Casimir bounds for Ni₈Cr₂ as a 2×5 grid

Sites 1, 2, 4, 5, 6, 7, 9, 10 are Ni²⁺ (s = 1); sites 3, 8 are Cr³⁺ (s = 3/2). H = Σ J Sᵢ·Sⱼ over 13 bonds (model values, cm⁻¹):
J = 10 on 1–2, 1–6, 2–7, 4–5, 4–9, 5–10, 6–7, 9–10
J = 8 on 2–3, 3–4, 7–8, 8–9
J = 4 on 3–8
Bound E₀, the lowest of its 104,976 energies, by splitting H into solvable pieces.

Bounds are rounded outwards (lower ones down, upper ones up). Gaps, the slack and its shares come from the printed numbers.

If H is a sum of pieces, E₀ is at least the sum of their lowest eigenvalues. S(A) sums the spins on the sites A, so S(A)² = Σ s(s+1) + 2Σ Sᵢ·Sⱼ. Two such spins of sizes a and b, coupled to c (written a ⊗ b → c), have S(A)·S(B) = [c(c+1) − a(a+1) − b(b+1)]/2. Images are under the 4 symmetries generated by (1 5)(2 4)(6 10)(7 9) and (1 6)(2 7)(3 8)(4 9)(5 10).

Minimizing each bond, E₀ ≥ −8×10×1×(1 + 1) − 4×8×1×(3/2 + 1) − 4×(3/2)×(3/2 + 1) = −255. That would need S₂·S(1,3,7) = −2×2 − 2.5 = −6.5, below its minimum −4.5.

A star is a site with some of its neighbours. A linear program shares the couplings among stars:
  5 S₂·S(1,3,7) ≥ −5×1×(7/2 + 1) = −22.5; likewise S₄·S(3,5,9), S₇·S(2,6,8) and S₉·S(4,8,10)
  2 S₃·S(2,4,8) ≥ −2×(3/2)×(7/2 + 1) = −13.5; likewise S₈·S(3,7,9)
  5 S₁·S(2,6) ≥ −5×1×(2 + 1) = −15; likewise S₅·S(4,10), S₆·S(1,7) and S₁₀·S(5,9)
  S₃·S(2,4) ≥ −(3/2)×(2 + 1) = −4.5; likewise S₈·S(7,9)
Pairs in several pieces get their full J: 2×5 = 10 on 1–2, 1–6, 2–7; 5 + 2 + 1 = 8 on 2–3; 2×2 = 4 on 3–8 (and pairs equivalent by symmetry). So E₀ ≥ −4×22.5 − 2×13.5 − 4×15 − 2×4.5 = −186. Bicliques such as S(1,7)·S(2,6) gain nothing.

Any state's mean energy bounds E₀ from above. A collinear state with 2, 4, 6, 8, 10 down satisfies every bond and gives −4×12 − 8×10 − 9 = −137. In a coupled state Sᵢ acts as gᵢS(A) (projection theorem), with g = 1 at first. Joining A to B adds the energy K times the product S(A)·S(B), where K = Σ J gᵢgⱼ over the bonds between them:
  Align S(1,7) to 2: g = 1/2.
  Align S(4,10) to 2: g = 1/2.
  S(1,7) with S₆, 2 ⊗ 1 → 1: product (2 − 6 − 2)/2 = −3, K = 2×10×(1/2) = 10, energy −30; g scales by (6 − 3)/2 = 3/2 and −1/2.
  S(4,10) with S₅, 2 ⊗ 1 → 1: product (2 − 6 − 2)/2 = −3, K = 2×10×(1/2) = 10, energy −30; g scales by (6 − 3)/2 = 3/2 and −1/2.
  S(4,5,10) with S₈, 1 ⊗ 3/2 → 5/2: product (8.75 − 2 − 3.75)/2 = 1.5, K = 0, energy 0; g scales by (2 + 1.5)/8.75 = 2/5 and 3/5.
  S(1,6,7) with S₃, 1 ⊗ 3/2 → 5/2: product (8.75 − 2 − 3.75)/2 = 1.5, K = 0, energy 0; g scales by (2 + 1.5)/8.75 = 2/5 and 3/5.
  S(4,5,8,10) with S₉, 5/2 ⊗ 1 → 3/2: product (3.75 − 8.75 − 2)/2 = −3.5, K = 2×10×(3/10) + 8×(3/5) = 10.8, energy −37.8; g scales by (8.75 − 3.5)/3.75 = 7/5 and −2/5.
  S₂ with S(4,5,8,9,10), 1 ⊗ 3/2 → 5/2: product (8.75 − 2 − 3.75)/2 = 1.5, K = 0, energy 0; g scales by (2 + 1.5)/8.75 = 2/5 and 3/5.
  S(1,3,6,7) with S(2,4,5,8,9,10), 5/2 ⊗ 5/2 → 0: product (0 − 8.75 − 8.75)/2 = −8.75, K = 2×10×(3/10)×(2/5) + 8×(2/5)×(3/5) + 8×(63/250)×(3/5) + 4×(63/125)×(3/5) + 8×(3/10)×(63/125) = 7.9488, energy −69.552.
So E₀ ≤ −2×30 − 37.8 − 69.552 = −167.352, with S = 0.

method | certified E₀ | relative gap to −176.68
13 bonds | ≥ −255.00 | 44%
+ 28 stars | ≥ −186.00 | 5.3%
+ 4 bicliques | ≥ −186.00 | 5.3%
+ mixtures of S(A)², S(B)², S(A)·S(B) (0.4 s) | ≥ −186.00 | 5.3%
SDP, ⟨O†O⟩ ≥ 0 for O linear in the spins (15 moments, <0.1 s) | ≥ −262.64 | 49%
SDP, O quadratic (300 moments, 0.3 s) | ≥ −177.40 | 0.41%
collinear | ≤ −137.00 | 22%
coupled | ≤ −167.35 | 5.3%
matrix-product state (59 multiplets kept, S = 0, 0.7 s) | ≤ −176.68 | 0

Uncertified ⟨Sᵢ·Sⱼ⟩, averaged over images, in the matrix-product state (coupled state in brackets): −1.30 (−1.28) on 1–2, −1.55 (−1.50) on 1–6, −1.82 (−1.71) on 2–3, −1.22 (−1.05) on 2–7, −2.75 (−2.65) on 3–8. The last split's slack, −176.68 + 186 = 9.32, divides among its pieces by how far their means in that state (from unrounded correlations) exceed their minima:
piece | mean | minimum | share with images
5 S₂·S(1,3,7) | −21.70 | −22.5 | 34%
5 S₁·S(2,6) | −14.275 | −15 | 31%
S₃·S(2,4) | −3.63 | −4.5 | 19%
2 S₃·S(2,4,8) | −12.77 | −13.5 | 16%